Bounds along a uniform stretch of He₂H₂⁴⁺ (square)

Two electrons move in the continuum around fixed nuclei: He(1), H(1), He(2) and H(2) go round a square of side R. In atomic units Ĥ = h₁ + h₂ + 1/r₁₂ + 11.5355…/R, with h = −∇²/2 − 2/r_He(1) − 1/r_H(1) − 2/r_He(2) − 1/r_H(2), and the last term of Ĥ is the Coulomb energy among the centres. A third electron is also added, with its own h and repulsions. The point group is D2h, with He(1) at (0.71, 0, 0)R, H(1) at (0, 0.71, 0)R, He(2) at (−0.71, 0, 0)R and H(2) at (0, −0.71, 0)R. Enclose the lowest singlet, triplet, doublet and quartet at R = 0.8, 1.5 and 2.5, and the two-electron levels between those sizes.

Bounds are rounded outwards (lower ones down, upper ones up), with a²L rounded down and the tangents' coefficients up. Gaps come from the printed numbers.

Certified lower bounds on the lowest few levels of h are:

R | 1ag | 1b₃u | 2ag | 1b₂u | 1b₁u
0.8 | −6.931 | −4.800 | −2.667 | −3.873 | −3.308
1.5 | −4.612 | −4.072 | −2.629 | −3.053 | −2.523
2.5 | −3.423 | −3.360 | −2.378 | −2.308 | −1.894

The electrons' repulsion is positive, so filling those levels gives a lower bound, called bare. Bazley's bound restores part of the repulsion, by the Cauchy–Schwarz inequality 1/r₁₂ ≥ (Q r₁₂ Q)⁻¹ on a set Q of orbital pairs. Correlated Gaussians give the upper bound. If that lies below Bazley's bound ρ on the next level of the same symmetry (or a later one, if several are treated together), their residual, weighted by the inverse kinetic energy, gives a third lower bound (Temple and Lehmann). The lowest singlet has no node and so is totally symmetric, while for other spins the lower bounds are taken over every symmetry and Gaussians are tried in the likeliest. The leading configurations' weights are uncertified. These first tables omit the Coulomb energy among the centres, and give in brackets the gap to the upper bound as a share of the trial function's mean electron repulsion W.

R | lowest singlet found | W | bare | Bazley | ρ | best enclosure
0.8 | ¹Ag (1ag)² 98% | 1.231 | −13.862 | −12.608 (4.9%) | −8.92 | [−12.5482679, −12.5482421] (0.0021%)
1.5 | ¹Ag (1ag)² 92%, (1b₃u)² 6% | 0.687 | −9.224 | −8.461 (3.6%) | −7.319 | [−8.4362960, −8.4362162] (0.012%)
2.5 | ¹Ag (1ag)² 58%, (1b₃u)² 41% | 0.305 | −6.846 | −6.487 (1.0%) | −5.822 | [−6.4839220, −6.4838879] (0.011%)

R | lowest triplet found | W | bare | Bazley | ρ | best enclosure
0.8 | ³B₃u 1ag 1b₃u over 99% | 0.841 | −11.731 | −10.881 (1.7%) | −8.433 | [−10.8667676, −10.8667251] (0.0051%)
1.5 | ³B₃u 1ag 1b₃u over 99% | 0.523 | −8.684 | −8.153 (1.2%) | −6.152 | [−8.1468103, −8.1467897] (0.0039%)
2.5 | ³B₃u 1ag 1b₃u over 99% | 0.299 | −6.783 | −6.481 (0.87%) | −5.316 | [−6.4784176, −6.4784055] (0.0040%)

R | lowest doublet found | W | bare | Bazley | ρ | best enclosure
0.8 | ²B₃u | 3.054 | −18.662 | −15.513 (4.0%) | −13.648 | [−15.39803, −15.39093] (0.23%)
1.5 | ²B₃u | 2.055 | −13.296 | −11.171 (3.8%) | −9.454 | [−11.09758, −11.09201] (0.27%)
2.5 | ²B₃u | 1.479 | −10.206 | −8.646 (5.3%) | −7.881 | [−8.57693, −8.56769] (0.62%)

R | lowest quartet found | W | bare | Bazley | ρ | best enclosure
0.8 | ⁴B₁g | 2.345 | −15.604 | −13.169 (1.7%) | −11.813 | [−13.13542, −13.12823] (0.31%)
1.5 | ⁴B₁g | 1.630 | −11.737 | −10.066 (1.9%) | −9.103 | [−10.04016, −10.03506] (0.31%)
2.5 | ⁴B₃u | 1.127 | −9.161 | −8.009 (1.8%) | −7.561 | [−7.99568, −7.98921] (0.57%)

The other symmetries are above −9.647 at R = 1.5 and above −7.989 at 2.5, so ⁴B₁g and ⁴B₃u cross between those sizes.

R | triplet − singlet with Bazley's bounds | with the best
0.8 | [1.6672421, 1.7412749] | [1.6814745, 1.6815428]
1.5 | [0.2832162, 0.3142103] | [0.2894059, 0.2895063]
2.5 | [0.0028879, 0.0085945] | [0.0054703, 0.0055165]

Scaling lengths by R turns R²Ĥ into a kinetic energy plus R times a fixed potential, so for the total energy R²E is concave. At each size a, adding the centres' unrounded energy gives totals L ≤ E ≤ U. Chords of a²L bound R²E from below, and the trial function, of kinetic energy T, gives the tangent a²T + a(U − T)R from above. U is raised by 0.0001, which covers the rounding of T for R ≥ a/2.

a | singlet [L, U] | T | a²L | tangent | halfway to the next size
0.8 | [1.8711, 1.8713] | 4.8392 | 1.1975 | 3.0971 − 2.3743R | E(1.15) ∈ [−0.19, 0.28]
1.5 | [−0.7460, −0.7457] | 3.2580 | −1.6785 | 7.3305 − 6.0055R | E(2) ∈ [−1.68, −1.17]
2.5 | [−1.8698, −1.8695] | 3.8591 | −11.6863 | 24.1194 − 14.3215R | —

a | triplet [L, U] | T | a²L | tangent | halfway to the next size
0.8 | [3.5526, 3.5528] | 6.3255 | 2.2736 | 4.0484 − 2.2181R | E(1.15) ∈ [0.47, 1.09]
1.5 | [−0.4565, −0.4563] | 4.2391 | −1.0272 | 9.5380 − 7.0431R | E(2) ∈ [−1.59, −1.13]
2.5 | [−1.8643, −1.8640] | 3.9184 | −11.6519 | 24.4900 − 14.4560R | —